Is there a gap in a qutrit chain with the moves 02 ↔ 12 and 21 ↔ 22?

Each site of an infinite chain has the states |0⟩, |1⟩, |2⟩, and H = Σhᵢ, where hᵢ acts on 2 consecutive sites as 2P₁ + P₂ + P₃, with orthogonal projectors on
P₁: |02⟩ − 2|12⟩
P₂: |21⟩ + |22⟩
P₃: |01⟩
Bound Δ, the infimum of the positive spectrum over all finite defects and domain walls between zero-energy states.

All bounds are rounded outwards (lower ones down, upper ones up). The percentage width comes from the printed bounds.

Up to period 3, the repeating patterns on which no term acts are 0 and 1.

Upper bounds. H maps a finite defect in such patterns only to other shapes and positions of it, and any positive level among these is at least Δ. A search of hundreds of defects for low levels gave these examples:
- …111 2 000… and …111 02 000… form a closed class, which stays in place. On it 5H = [[8,−4], [−4,2]]. Here there is 1 zero mode, and the next level is 2.
- …000 2 000… and …000 12 000… form a closed class, which stays in place. On it 5H = [[2,−4], [−4,13]]. Here the lowest level is (15 − √185)/10 ≤ 0.1399.
- …111 2021 000… belongs to a closed class of 24 shapes, which stays in place. Here there is 1 zero mode, and the next level is at most 0.04688.
- …111 20202 000… reaches 58 shapes. Keeping 3, 10, 40, 58 of them, always adding the narrowest neighbour (widths up to 5, 5, 6, 6), and minimizing ⟨H²⟩/⟨H⟩, which ignores zero modes, gives Δ ≤ 2.34, 2.08, 0.266, 0.0331.

On 3 sites, h₁+h₂ splits the strings on which it acts into connected classes:
001 (and 4 more with this spectrum): 1
002 012: [[2,−4], [−4,13]]/5, characteristic polynomial 5x² − 15x + 2, eigenvalues (15 − √185)/10, (15 + √185)/10
020 120 (and 1 more with this spectrum): [[2,−4], [−4,8]]/5, eigenvalues 0, 2
021 022 121 122: [[9,5,−8,0], [5,9,0,−8], [−8,0,21,5], [0,−8,5,21]]/10, eigenvalues 0, 1, 2, 3
202 211 212 221 222: [[4,0,−8,0,0], [0,5,0,5,0], [−8,0,21,0,5], [0,5,0,10,5], [0,0,5,5,10]]/10, characteristic polynomial x(10x⁴ − 50x³ + 77x² − 39x + 4), eigenvalues 0, 0.136, 0.735, 1.56, 2.57
210 220: [[1,1], [1,1]]/2, eigenvalues 0, 1

Lower bounds. Let εₘ be the least nonzero level of m consecutive terms with open ends. Terms more than 1 apart commute, so their products are ≥ 0, and ‖h‖ ≤ 2. Squaring the block and adding its translates, as Knabe did, then gives Δ ≥ (mεₘ − 2)/(m − 1), which no length below makes positive. More flexibly, a semidefinite program makes Σᵢⱼhᵢhⱼ/(m − |i − j|) − γΣhᵢ/m + Y⊗1 − 1⊗Y ≥ 0 on the block, where Y acts on the excited states of m − 1 terms, within each class of strings that they connect. Over all translates Y cancels and only distant products are missing, so H² ≥ γH and Δ ≥ γ.
m | largest matrix | εₘ ≥ | in the class of | unknowns in Y | γ | seconds
2 | 5 | 0.1358 | 202 | 3 | fails (≈ −0.60) | 0.02
3 | 12 | 0.0468 | 2021 | 27 | fails (≈ −0.088) | 0.04
4 | 29 | 0.0330 | 20202 | 182 | 0.00388 | 0.4
5 | 70 | 0.0296 | 202021 | 1120 | 0.0178 | 2
6 | 169 | 0.0268 | 2020202 | 6699 | 0.0202 | 60

What mattered at m = 5. Each version of that inequality is limited by a worst block state (uncertified), whose products at distance 0, 1, … add up to about the best γ, in units of its energy. With Y = 0 it has 14, 32, 29, 21, 4% of its energy on successive terms, whereas Y forces equal shares.
version | % of its energy in the leading parts of h | products by distance | γ
Y = 0 | P₂: 85, P₁: 15 | 1.148, −1.483, 0.127, 0.004, 0.0003 | none
no products beyond distance 1 | P₂: 88, P₁: 12 | 1.117, −1.320 | none
full | P₂: 88, P₁: 12 | 1.1205, −1.2319, 0.1230, 0.0058, 0.0004 | 0.0178

So 0.0202 ≤ Δ ≤ 0.0331, a width of 39% of the upper bound.